The one-dimensional exponential model of H₄

Four electrons on a continuous line repel by w(r) = exp(−r/3), in atomic units. Fixed nuclei of charges 1, 1, 1 and 1 at x = −5.25, −1.25, 2.75 and 5.25 attract each with v(x) = −exp(−|x + 5.25|/3) − exp(−|x + 1.25|/3) − exp(−|x − 2.75|/3) − exp(−|x − 5.25|/3). E is the lowest singlet, and E′ the lowest triplet. Nuclear repulsion is not included.

Bounds, including those on v and orbital energies, are rounded outwards (lower ones down, upper ones up). Gaps come from the printed numbers.

Cutting the line at ±16 with Neumann conditions can only lower E, and v ≥ −0.044 outside. With one, two, three or four electrons out there, their repulsion dropped and the rest bounded as below, the energy is at least −3.405 − 0.044 = −3.449, −2.634 − 2 × 0.044 = −2.722, −1.501 − 3 × 0.044 = −1.633 or −4 × 0.044 = −0.176. So a lower bound for |x| < 16 holds on the whole line, up to −3.449.

At the nuclei, v(−5.25) = −1 − exp(−4/3) − exp(−8/3) − exp(−3.5) = −1.363, v(−1.25) = −exp(−4/3) − 1 − exp(−4/3) − exp(−13/6) = −1.642, v(2.75) = −exp(−8/3) − exp(−4/3) − 1 − exp(−5/6) = −1.768 and v(5.25) = −exp(−3.5) − exp(−13/6) − exp(−5/6) − 1 = −1.579. Inside the cuts, orbitals 1 to 6 have energies of at least −1.501, −1.346, −1.161, −1.044, −0.834, −0.630. Dropping w gives E ≥ −2 × 1.501 − 2 × 1.346 = −5.694.

A preliminary trial state gives E ≤ −3.9. Bazley's inequality w ≥ P[P(w + c)⁻¹P]⁻¹P − c holds for any projection P and shift c > 0. If P keeps the orbital products with energy under the cutoff −3.9 + 6c, all others stay at or above −3.9, and a finite matrix gives the bound. Projected singly, the pairs in the orbitals (1,1,2,2), even or odd under exchange, would trade means for harmonic means:
pair | number | ⟨w⟩ | 1/⟨1/(w + 0.05)⟩ − 0.05
(1,1) even | 1 | 0.605 | 0.498
(1,2) odd | 3 | 0.364 − 0.092 ≈ 0.272 | 0.212
(1,2) even | 1 | 0.364 + 0.092 ≈ 0.456 | 0.312
(2,2) even | 1 | 0.509 | 0.316
First order is about −5.694 + 0.605 + 3 × 0.272 + 0.456 + 0.509 ≈ −3.308. The cutoff −3.6 keeps 312 singlets and gives −3.919. The best trial state's main configurations in the first eight orbitals have these uncertified weights.
orbitals | energy | in that matrix's lowest state | in the best trial state
(1,1,2,4) | −2 × 1.501 − 1.346 − 1.044 = −5.392 | 0.3232 | 0.3219
(1,1,2,3) | −2 × 1.501 − 1.346 − 1.161 = −5.509 | 0.1334 | 0.1327
(1,1,2,2) | −2 × 1.501 − 2 × 1.346 = −5.694 | 0.1307 | 0.1297
(1,2,2,3) | −1.501 − 2 × 1.346 − 1.161 = −5.354 | 0.0778 | 0.0769
(1,2,3,4) | −1.501 − 1.346 − 1.161 − 1.044 = −5.052 | 0.0726 | 0.0723
(1,1,2,5) | −2 × 1.501 − 1.346 − 0.834 = −5.182 | 0.0463 | 0.0459
(1,1,2,6) | −2 × 1.501 − 1.346 − 0.630 = −4.978 | 0.0321 | 0.0320
all others | – | 0.1839 | 0.1886

Rayleigh–Ritz with walls at ±16 gives upper bounds, and gaps are relative to w's effect, 1.78.
c | cutoff | Neumann states | lower | upper | gap | time
0.05 | −3.6 | 312 | −3.9183 | −3.9158 | 0.14% | 0.42 s
0.2 | −2.7 | 1163 | −3.9174 | −3.9163 | 0.062% | 2.3 s
So −3.9174 ≤ E ≤ −3.9163. Removing electrons in turn (the least spin is lowest, by Lieb–Mattis) leaves H₄⁺ in [−3.40404, −3.40363], costing 0.51226 to 0.51377, then H₄²⁺ in [−2.63386, −2.63385], costing 0.76977 to 0.77019, then H₄³⁺ in [−1.50045, −1.50044], costing 1.13340 to 1.13342.

The same method encloses the other state.
state | bound without w (inside the cuts) | main orbitals and weight | lower | upper | minus E
lowest triplet | −5.509 | (1,1,2,4), 36% | −3.88809 | −3.88708 | [0.02821, 0.03032]

Moving the four nuclei gives:
spacings | nuclear repulsion | that plus E | E′ − E
3, 3, 1.5 | 1.7828 | [−2.7808, −2.7782] | [0.0856, 0.0916]
3.5, 3.5, 2 | 1.4429 | [−2.7677, −2.7657] | [0.0507, 0.0552]
4, 4, 2.5 | 1.17603 | [−2.7414, −2.7402] | [0.02821, 0.03032]
4.5, 4.5, 3 | 0.9643 | [−2.7146, −2.7134] | [0.0134, 0.0169]
5.5, 5.5, 4 | 0.6578 | [−2.67603, −2.67553] | [0.00223, 0.00423]
The total rises at each step outwards.